Lower bounds from smaller clusters, for charges (+4, +3, −3, −3) of masses (∞, 10, 2, 1) in a plane

Four point charges move in a continuous plane, with H = Σ pᵢ²/2mᵢ + Σᵢ<ⱼ qᵢqⱼ/rᵢⱼ and ħ = 1. Particles 1 to 4 have charges +4, +3, −3, −3 and masses ∞, 10, 2, 1. E is the bottom of the spectrum. Labels such as 13 name groups of particles. Bound E by splitting H.

Bounds are rounded outwards (lower ones down, upper ones up). Gaps, and percentages of them, come from the printed numbers.

If H is split into pieces, E is at least the sum of their ground energies. An attraction −g/r with kinetic energy νk²/2, where the momentum k is conjugate to the separation, has the ground energy −2g²/ν. An isolated pair has ν = 1/mᵢ + 1/mⱼ:
attracting pairs | g | ν | energy alone
13 | 12 | 0.5 | −576
14 | 12 | 1 | −288
23 | 9 | 0.6 | −270
24 | 9 | 1.1 | −147.3

Drop the repulsions (12, 34) and divide each particle's kinetic energy equally among its attractions. Rounded down, the pairs get ν₁₃ = 0.25; ν₁₄ = 0.5; ν₂₃ = 0.3; ν₂₄ = 0.55, so E ≥ −2[144/0.25 + 144/0.5 + 81/0.3 + 81/0.55] ≥ −2562.6. Better, particle 2 gives all to 23; 3 gives 0.69 to 13 and 0.31 to 23; 4 gives 0.57 to 14 and 0.43 to 24. Then ν₁₃ = 0.345; ν₁₄ = 0.57; ν₂₃ = 0.255; ν₂₄ = 0.43, and E ≥ −2[144/0.345 + 144/0.57 + 81/0.255 + 81/0.43] ≥ −2352.1.

Any combination Σcₙpₙ with cⱼ − cᵢ = 1 (and c₁ = 0) is conjugate to the separation of i and j. A semidefinite program picks
k₁₃ = 0.203p₂ + p₃ + 0.067p₄, ν₁₃ = 0.386
k₁₄ = 0.083p₂ + 0.024p₃ + p₄, ν₁₄ = 0.647
k₂₃ = −0.428p₂ + 0.572p₃ − 0.118p₄, ν₂₃ = 0.342
k₂₄ = −0.181p₂ − 0.043p₃ + 0.819p₄, ν₂₄ = 0.514
To three decimals, Σνk² is 0.1p₂² + 0.499p₃² + 0.998p₄², and twice the kinetic energy is 0.1p₂² + 0.5p₃² + p₄². Unrounded, the latter minus the former is positive semidefinite. So E ≥ −2[144/0.386 + 144/0.647 + 81/0.342 + 81/0.514] ≥ −1980.2.

A triple can also keep part of a repulsion. Each takes a positive part of the kinetic form, which fixes its three ν (rounded here, with their shares of the isolated values; the rest of each is spent in triples that lack that pair). Its energy is at least inf (hφ)/φ for its Hamiltonian h and any φ > 0 (Barta). Here log φ is a polynomial of 255 terms in compactified distances, and Bernstein expansions verify the infimum. With optimized shares:
134: potential −5.04/r₁₃ − 7.2/r₁₄ + 7.38/r₃₄, with ν₁₃ = 0.1850 (37%), ν₁₄ = 0.3686 (37%), ν₃₄ = 0.4164 (28%). Its pair 14 alone would have −281.3, and the triple is above −285.01.
234: potential −1.08/r₂₃ − 2.16/r₂₄ + 1.62/r₃₄, with ν₂₃ = 0.05333 (8.9%), ν₂₄ = 0.15663 (14%), ν₃₄ = 0.05041 (3.4%). Its pair 24 alone would have −59.57, and the triple is above −60.62.
123: potential −6.96/r₁₃ − 7.92/r₂₃ + 8.88/r₁₂, with ν₁₃ = 0.3091 (62%), ν₂₃ = 0.4391 (73%), ν₁₂ = 0.0297 (30%). Its pair 13 alone would have −313.4, and the triple is above −349.56.
124: potential −4.8/r₁₄ − 6.84/r₂₄ + 3.12/r₁₂, with ν₁₄ = 0.5628 (56%), ν₂₄ = 0.6887 (63%), ν₁₂ = 0.0157 (16%). Its pair 24 alone would have −135.9, and the triple is above −219.08, by a smaller φ of 71 terms.
So E ≥ −285.01 − 60.62 − 349.56 − 219.08 ≥ −914.3.

From above, 200 correlated Gaussians give E ≤ −773.7, in ball arithmetic. Relative to that energy:
pieces | E ≥ | gap | seconds
pairs, equal shares | −2562.6 | 231% | –
pairs, tuned shares | −2352.1 | 204% | –
pairs, mixed momenta | −1980.2 | 156% | 0.03
triples | −914.3 | 18% | 410
Thus −914.3 ≤ E ≤ −773.7, from the row for triples. Triples close 88% of the gap that pairs leave.

The rest is uncertified. The triples' own trial energies add up to −887.0, so up to about 19% of their gap comes from bounding them, and the rest from the splitting. With the repulsions dropped, the best triples would give about −1860. In the Gaussian state the repulsion is 306 (12) and 239 (34), or 45% of the pairs' gap of 1206.5. Each triple's mean in that state exceeds its bound. The last column is the loss, relative to |E|, of the best splitting without that triple and its copies.
triple | mean | excess, over all copies | loss without it
134 | −232.85 | 52.16 | 19%
234 | −31.10 | 29.52 | 1.3%
123 | −328.15 | 21.41 | 50%
124 | −181.59 | 37.49 | 10%

The relaxations' optimal ⟨1/r⟩, beside the Gaussian state's:
pairs | coupling | pairs' optimum | triples' optimum | Gaussians
12 | +12 | dropped | 26 | 25.5
13 | −12 | 124 | 77 | 85.7
14 | −12 | 74.2 | 41 | 35.4
23 | −9 | 105 | 49 | 37.1
24 | −9 | 70.0 | 42 | 34.0
34 | +9 | dropped | 16 | 26.6